Temple and Schur bounds for Fe₄ as a sulfide-bridged cubane

All 4 sites are Fe³⁺ (s = 5/2). H = Σ J Sᵢ·Sⱼ over 6 bonds (model values, cm⁻¹):
J = 450 on 2–3
J = 400 on 2–4
J = 300 on 1–2, 1–3, 1–4, 3–4
Bound E(S), the lowest energy of total spin S, and find the ground state's spin.

Bounds are rounded outwards (lower ones down, upper ones up), and the squared elements w and the terms of Schur's sum are rounded up. Errors and differences come from the printed numbers.

With S(…) summing spins, H is H₀ = 300 S₃·S₄ + 400 S₂·S(3,4) + 300 S₁·S(2,3,4) plus V = 50 S₂·S₃. If S(3,4) and S(2,3,4) have spins a and b, H₀ has Kambe's levels ε = −50 a(a+1) + 50 b(b+1) + 150 S(S+1) − 5687.5. Also 50 S₂·S₃ ≥ −50×(5/2)×(5/2 + 1) = −437.5.

By Weyl, a sector's nth level is at least its nth ε − 437.5; ρ is this bound for n = 2. Its first Kambe state has ⟨H⟩ = η ≥ E, where each bond of V adds J × projection factors × the dot product of the groups it joins. V's squared elements w to other states follow from 6j symbols, and only nonzero ones are listed. Temple gives E ≥ η − Σw/(ρ − η) if η < ρ. The Schur complement gives E ≥ L if L < ρ and Σ w/(ε − 437.5 − L) ≤ η − L.

S = 0, 6 multiplets: (a, b) = (5, 5/2) at ε = −6750, (4, 5/2) at −6250, (3, 5/2) at −5850, (2, 5/2) at −5550, …
  η = −6750 + 50×(1/2)×(−15) = −7125, and ρ = −6687.5.
  To (4, 5/2) at −6250: w = 50²×275/144 < 4775
  Temple: E ≥ −7125 − 4775/437.5 ≥ −7135.92.
  Schur: L = −7135.66 works, as 4775/448.16 ≤ 10.655 ≤ 10.66.

S = 1, 15 multiplets: (a, b) = (5, 5/2) at ε = −6450, (4, 3/2) at −6200, (5, 7/2) at −6100, (4, 5/2) at −5950, …
  η = −6450 + 50×(1/2)×(−15) = −6825, and ρ = −6637.5.
  To (4, 5/2) at −5950: w = 50²×275/144 < 4775
  Temple: E ≥ −6825 − 4775/187.5 ≥ −6850.47.
  Schur: L = −6835.66 works, as 4775/448.16 ≤ 10.655 ≤ 10.66.

Diagonalization certifies −7132.7197 ≤ E(0) ≤ −7132.7196. Errors from that upper end, relative to η − E ≈ −7125 + 7132.7196 = 7.7196, with Schur and Ritz keeping the lowest Kambe states exactly:
  Weyl: ≥ −7187.5 (710%)
  Temple: ≥ −7135.92 (41%)
  1 state: ≥ −7135.66 (38%), ≤ −7125 (100%)
  2 states: ≥ −7132.776 (0.73%), ≤ −7132.54 (2.3%)
  3 states: ≥ −7132.7207 (0.014%), ≤ −7132.7166 (0.039%)
Second-order perturbation theory, −7125 − 4775/500 ≈ −7134.55, is too low by 24% of η − E.

For other spins Weyl gives E(2) ≥ −6287.5 from (5, 5/2), E(3) ≥ −5387.5 from (5, 5/2), E(4) ≥ −4187.5 from (5, 5/2), and no less for the rest. So S = 0 is lowest, by between −6835.66 + 7132.7196 = 297.0596 and −6825 + 7132.7197 = 307.7197 cm⁻¹.